Two bosons in a one-dimensional trap with a point barrier

Two identical bosons A of mass 1 move on a continuous line, each in a harmonic trap with ħ = ω = 1, at whose centre sits a fixed point barrier B. Pairs repel by gδ(x − x′), with g(AA) = 10 and g(AB) = 2. E is the lowest level of odd parity.

Bounds are rounded outwards (lower ones down, upper ones up). Gaps come from the printed numbers.

In mass-scaled coordinates this is a plane oscillator, where a pair of reduced mass μ makes a δ line of strength γ = g√μ: 10√(1/2) = 7.0711 for AA and 2√1 = 2.0000 for AB. Each ordering fills a wedge of angle φ, with cos²φ = (1/2) × 1/1² = 1/2 (45.00°) for AAB and φ = 90° for ABA. Free levels are 2, 4, 4, 6, 6, 6, 8, 8, …, and hard cores on all three pairs give 1 + 180°/45.00° in AAB, so 2 ≤ E ≤ 5.

In the free state with (1, 0) quanta along and across AA, √π V = 7.0711 + 2 × 2.0000 × 1/2 ≈ 9.071, so first order estimates 2 + 9.071/√π = 7.118, beyond even the hard-core value.

Weinstein weakens each line by letting it act on only n Hermite modes. With G their free resolvent, each negative eigenvalue of 1/γ + G(ε) is a level lifted above ε. Take ε = 3.47 and the mode x exp(−x²/2), which leaves 1.97 for the motion across. On one line G = Γ(−0.735)/2Γ(−0.235) = 0.45193. Between lines whose directions differ by θ, √π G = Σⱼ C(2j, j) 4⁻ʲ cos²ʲ⁻¹θ (cos²θ − 2j sin²θ)/(2j + 2 − ε):
AA and AB, θ = 45.00°: √(1/2) × [−1/1.47 − (1/4)/0.53 − (9/32)/2.53 − (25/128)/4.53 − (245/2048)/6.53 + …], so the whole series gives G = −0.53441
AB and the other AB, θ = 180° − 90.00°: G = 0 at a right angle.
On AA and the normalized sum of the AB modes (whose coupling to AA gains √2), 1/γ + G = [[0.14142 + 0.45193, −0.75577], [−0.75577, 0.50000 + 0.45193 + 0]], with eigenvalues −0.0041 and 1.55. Of one free level under 3.47, none can stay, so E ≥ 3.47. At 3.52, [[0.664, −0.773], [−0.773, 1.023]] lifts zero of one, too few.

Rayleigh–Ritz with polynomials in each wedge's polar coordinates gives upper bounds. Gaps are relative to the shift from 2, about 1.83.
n | trial functions | lower | upper | gap | time
1 | 4 | 3.47 | 4.67 | 66% | 80 ms
2 | 12 | 3.822 | 3.872 | 2.7% | 90 ms
4 | 40 | 3.83294 | 3.83369 | 0.041% | 0.11 s
8 | 84 | 3.833601 | 3.833681 | 0.0044% | 0.16 s
16 | 180 | 3.833669 | 3.833681 | 0.00066% | 0.29 s
32 | 288 | 3.8336787 | 3.8336804 | 9.3×10⁻⁵% | 0.71 s
So 3.8336787 ≤ E ≤ 3.8336804. Eight modes give 2.583 without AA (whose trial ⟨V⟩ is 0.191) and 2.850 without AB (whose trial ⟨V⟩ is 0.536).

The same methods enclose the other low levels of this symmetry.
level | free | bounds (lower at n = 8) | all cores hard
second | 4 | [4.836798, 4.836800] | 1 + 360°/90.00° ≈ 5.000 in ABA
third | 4 | [5.72756, 5.72795] | 3 + 180°/45.00° ≈ 7.000 in AAB
fourth | 6 | [6.811368, 6.811371] | 3 + 360°/90.00° ≈ 7.000 in ABA
fifth | 6 | [7.548671, 7.548732] | 5 + 180°/45.00° ≈ 9.000 in AAB
sixth | 6 | [7.6476, 7.6489] | 1 + 360°/45.00° ≈ 9.000 in AAB

Scaling all couplings:
g(AA), g(AB) | lower at n = 16 | upper
1, 0.2 | 2.4297714 | 2.4297722
5, 1 | 3.3242502 | 3.3242599
20, 4 | 4.2927569 | 4.2927629
100, 20 | 4.8392846 | 4.8392851